Anisotropic two-mode Rabi model with a cross-Kerr term: seventh level of a sector

A doublet (σz = ±1, σ₊ = σ₋† = |↑⟩⟨↓|) couples to untruncated oscillators a and b. In units of a's quantum,
H = a†a + b†b + 0.5σz + 0.1a†a b†b + 0.3(abσ₊ + a†b†σ₋) + 0.1(a†b†σ₊ + abσ₋).
Enclose the seventh-lowest eigenvalue E among the states that H connects to |0,0,↓⟩ (no quanta in a, none in b).

Bounds are rounded outwards (lower ones down, upper ones up). Gaps and percentage errors come from the printed numbers.

abσ₊ annihilates |0,0,↓⟩, and a†b†σ₊ and a†b†σ₋ alternately generate |0,0,↓⟩, |1,1,↑⟩, |2,2,↓⟩, |3,3,↑⟩, |4,4,↓⟩, …. In this chain d(n) = ⟨n|H|n⟩ and β(n) = ⟨n−1|H|n⟩², counting sites from 0.
|2j,2j,↓⟩: d(2j) = 2j + 2j − 0.5 + 0.1(2j)² = 0.4j² + 4j − 0.5, β(2j) = 0.09(2j)².
|2j+1,2j+1,↑⟩: d(2j+1) = (2j+1) + (2j+1) + 0.5 + 0.1(2j+1)² = 0.4j² + 4.4j + 2.6, β(2j+1) = 0.01(2j+1)².
Thus d = −0.5, 2.6, 3.9, 7.4, 9.1, 13, 15.1, 19.4, … and β = 0, 0.01, 0.36, 0.09, 1.44, 0.25, 3.24, 0.49, ….

For any weight q > 0, a link can lower the energy by at most qψ(n)² + (β/q)ψ(n−1)², by a completed square. So H ≥ diag R, with R(n) = d(n) − q(n) − β(n+1)/q(n+1) and q(0) = 0. For the tail, q(2j) = 0.625(2j) and q(2j+1) = 0.32(2j+1) give
R(2j) = 0.4j² + 4j − 0.5 − 0.625(2j) − 0.03125(2j+1) = 0.4j² + 2.6875j − 0.53125,
R(2j+1) = 0.4j² + 4.4j + 2.6 − 0.32(2j+1) − 0.144(2j+2) = 0.4j² + 3.472j + 1.992.
Beyond site 9, R(n) ≥ R(10) = 22.90625 ≥ x = 15.993, so there the pivots of H − x, eliminated inwards by p(n) = d(n) − x − β(n+1)/p(n+1), are at least q(n). From q(10) = 6.25, rounding down:
p(9): 10.607 − 9/6.25 → 9.167
p(8): 5.907 − 0.81/9.167 → 5.818
p(7): 3.407 − 5.76/5.818 → 2.416
p(6): −0.893 − 0.49/2.416 → −1.096
p(5): −2.993 + 3.24/1.096 → −0.037
p(4): −6.893 + 0.25/0.037 → −0.137
p(3): −8.593 + 1.44/0.137 → 1.917
p(2): −12.093 − 0.09/1.917 → −12.14
p(1): −13.393 + 0.36/12.14 → −13.364
p(0): −16.493 + 0.01/13.364 → −16.493
With six negative pivots, Sylvester's law of inertia allows at most six levels below x, so E ≥ 15.993.

Cutting the chain after site 9 can only raise each level (Ritz). At x = 15.995, rounding up:
p(9): 10.605 → 10.605
p(8): 5.905 − 0.81/10.605 → 5.829
p(7): 3.405 − 5.76/5.829 → 2.417
p(6): −0.895 − 0.49/2.417 → −1.097
p(5): −2.995 + 3.24/1.097 → −0.041
p(4): −6.895 + 0.25/0.041 → −0.797
p(3): −8.595 + 1.44/0.797 → −6.788
p(2): −12.095 + 0.09/6.788 → −12.081
p(1): −13.395 + 0.36/12.081 → −13.365
p(0): −16.495 + 0.01/13.365 → −16.494
Seven are negative, so E < 15.995.

Likewise, with more digits and enough sites to converge, for levels 1 to 8:
level | uncoupled | lower | upper
1 | −0.5 | −0.5034 | −0.5033
2 | 2.6 | 2.3659 | 2.3660
3 | 3.9 | 4.1089 | 4.1090
4 | 7.4 | 6.7953 | 6.7954
5 | 9.1 | 9.6527 | 9.6528
6 | 13 | 12.0190 | 12.0191
7 | 15.1 | 15.9933 | 15.9934
8 | 19.4 | 18.0662 | 18.0663
Levels 2 and 3 stay at least 1.74 apart.

Levels 6 to 8 have the mean spacing D ≈ 3.02. Each row is a separate certificate, whose pivots keep more digits than the worked ones.
last site kept | lower (pivots) | upper (chain cut there) | gap/D | time
6 | 15.98 | 16.15 | 0.056 | 5 ms
7 | 15.983 | 16.036 | 0.018 | 4 ms
8 | 15.9913 | 15.9942 | 9.6e-4 | 3 ms
9 | 15.99328 | 15.99340 | 4.0e-5 | 3 ms
10 | 15.9933479 | 15.9933494 | 5.0e-7 | 4 ms
11 | 15.993349023 | 15.993349051 | 9.3e-9 | 3 ms

The uncertified eigenvector's largest weights are 68.0% on |6,6,↓⟩, 25.2% on |5,5,↑⟩ and 5.7% on |7,7,↑⟩, with ⟨a†a⟩ ≈ 5.82, ⟨b†b⟩ ≈ 5.82 and ⟨σz⟩ ≈ −0.382. Second-order perturbation theory about site 6 gives 15.1 + 3.24/2.1 − 0.49/4.3 ≈ 16.529, which is too high by 18% of D.